Weighted Anderson clusters for the spin-1 Heisenberg trimerized chain with biquadratic exchange

Each cell n ∈ ℤ has spins aₙ, bₙ and cₙ of length 1 (ħ = 1), and

H = Σₙ [aₙ·bₙ + bₙ·cₙ + 0.5 cₙ·aₙ₊₁ − (aₙ·bₙ)² − (bₙ·cₙ)² − 0.5 (cₙ·aₙ₊₁)²].

Bound the ground-state energy per cell, e, by sharing each coupling among its copies in a finite cluster, equally and then optimally.

Gaps come from the printed, rounded bounds.

If the translates of K add up to H, then e is at least K's lowest level. All bounds are verified and rounded outwards. On the consecutive sites a₁, b₁, c₁, a₂ (written a₁…a₂), equal shares give

K = a₁·b₁ + b₁·c₁ + (1/2) c₁·a₂ − (a₁·b₁)² − (b₁·c₁)² − (1/2) (c₁·a₂)².

For total spin 0, with a₁ + b₁ of length 0, 1 or 2, the matrix is [[−31/3, √3, −√5/3], [√3, −11/2, √15/2], [−√5/3, √15/2, −25/6]]. The sectors of K begin at −11.1483 for total spin 0 (3 multiplets), −9.788 for 1 (6), −8.965 for 2 (6), −3.125 for 3 (3) and 0 for 4 (1). The lowest is a root of 2λ³ + 40λ² + 231λ + 375. So e ≥ −11.149.

On a₁…b₂, equal shares give

K = (1/2) (a₁·b₁ + a₂·b₂ + c₁·a₂) + b₁·c₁ − (1/2) [(a₁·b₁)² + (a₂·b₂)² + (c₁·a₂)²] − (b₁·c₁)².

The lowest sectors of K begin at −9.082 for total spin 0 (6 multiplets), −10.835 for 1 (15), −8.768 for 2 (15) and −7.608 for 3 (10). So e ≥ −10.835.

The lowest multiplet has ⟨a₁·b₁⟩ = −0.79 and ⟨a₂·b₂⟩ = −1.91; ⟨(a₁·b₁)²⟩ = 2.07 and ⟨(a₂·b₂)²⟩ = 3.79. To first order, moving part of a positive coupling to a copy with a higher mean, or of a negative coupling to a copy with a lower mean, raises the level. Optimizing and rounding gives

K = 0.75 a₁·b₁ + 0.25 a₂·b₂ + b₁·c₁ + 0.5 c₁·a₂ − 0.75 (a₁·b₁)² − 0.25 (a₂·b₂)² − (b₁·c₁)² − 0.5 (c₁·a₂)².

The lowest sectors of K begin at −9.324 for total spin 0, −10.4783 for 1, −9.038 for 2 and −8.153 for 3. So e ≥ −10.479. This cluster's −10.468 in the table below uses the shares before rounding.

Matrix-product states of bond dimension χ give e ≤ −9.222 (χ = 2), −10.052 (χ = 4), −10.141 (χ = 8), −10.160 (χ = 16), −10.164 (χ = 32) and −10.165 (χ = 48). For 8 of the 16 clusters tried, picked by their results, the table has the lower bound with equal shares, that level's total spin, and the bound with optimized shares. A gap is the distance to −10.165 as a fraction of that bound's depth below the infinite-temperature energy of −10/3.

cluster | spins | states | equal shares | total spin | gap | optimized | gap | time
a₁…a₂ | 4 | 81 | −11.149 | 0 | 14% | −11.149 | 14% | 0.01 s
a₁…b₂ | 5 | 243 | −10.835 | 1 | 9.8% | −10.468 | 4.4% | 0.04 s
a₁…c₂ | 6 | 729 | −10.925 | 0 | 11% | −10.468 | 4.4% | 0.08 s
a₁…a₃ | 7 | 2187 | −10.440 | 1 | 4.0% | −10.322 | 2.3% | 0.2 s
b₁…b₃ | 7 | 2187 | −11.206 | 1 | 15% | −10.365 | 2.9% | 0.1 s
c₁…c₃ | 7 | 2187 | −10.440 | 1 | 4.0% | −10.322 | 2.3% | 0.1 s
a₁…b₃ | 8 | 6561 | −10.791 | 0 | 9.2% | −10.322 | 2.3% | 0.3 s
b₁…a₄ | 9 | 19683 | −10.913 | 1 | 11% | −10.279 | 1.7% | 1 s

So −10.279 ≤ e ≤ −10.165. The lower bound comes from the row b₁…a₄, whose shares are listed below. On a₁…a₃ optimizing gains 0.118. With the rest kept equal, reweighting aₙ·bₙ and bₙ·cₙ alone recovers 6% of the unrounded gain; cₙ·aₙ₊₁ alone, 31%; (aₙ·bₙ)² and (bₙ·cₙ)² alone, 10%; (cₙ·aₙ₊₁)² alone, 32% (separate gains need not add up).

On b₁…a₄, the rounded shares below, listed from left to right, prove e ≥ −10.279. At the optimum, some state of the lowest level gives all copies of a term one mean. The means are uncertified.

term | copies' means at equal shares | new shares | common mean at the optimum | trial state
aₙ·bₙ | −1.76, −1.80 | 0.51, 0.49 | −1.398 | −1.382
bₙ·cₙ | −1.97, −0.93, −0.79 | 0.03, 0.57, 0.4 | −1.379 | −1.382
cₙ·aₙ₊₁ | −0.31, −0.57, −1.80 | 0.13, 0.32, 0.05 | −1.062 | −1.003
(aₙ·bₙ)² | 3.51, 3.58 | −0.5, −0.5 | 2.899 | 2.871
(bₙ·cₙ)² | 3.93, 2.25, 2.07 | −0.05, −0.57, −0.38 | 2.870 | 2.871
(cₙ·aₙ₊₁)² | 1.57, 1.82, 3.57 | −0.13, −0.29, −0.08 | 2.402 | 2.313

Periodic rings have the uncertified energies per cell −10.4672 for 2 cells (below [−10.279, −10.165]) and −9.9899 for 3 (above).

With coupling J on (cₙ·aₙ₊₁)², the cluster a₁…b₂ has these rounded best shares. The upper bounds use χ ≤ 16.

J | equal-share bound | shares of aₙ·bₙ | (aₙ·bₙ)² | e ≥ | e ≤
−0.25 | −10.408 | 1, 0 | −0.75, −0.25 | −9.882 | −9.603
−0.75 | −11.313 | 0.6, 0.4 | −0.7, −0.3 | −11.122 | −10.755
−1 | −11.860 | 0.5, 0.5 | −0.6, −0.4 | −11.798 | −11.385
−1.5 | −13.210 | 0.35, 0.65 | −0.55, −0.45 | −13.196 | −12.735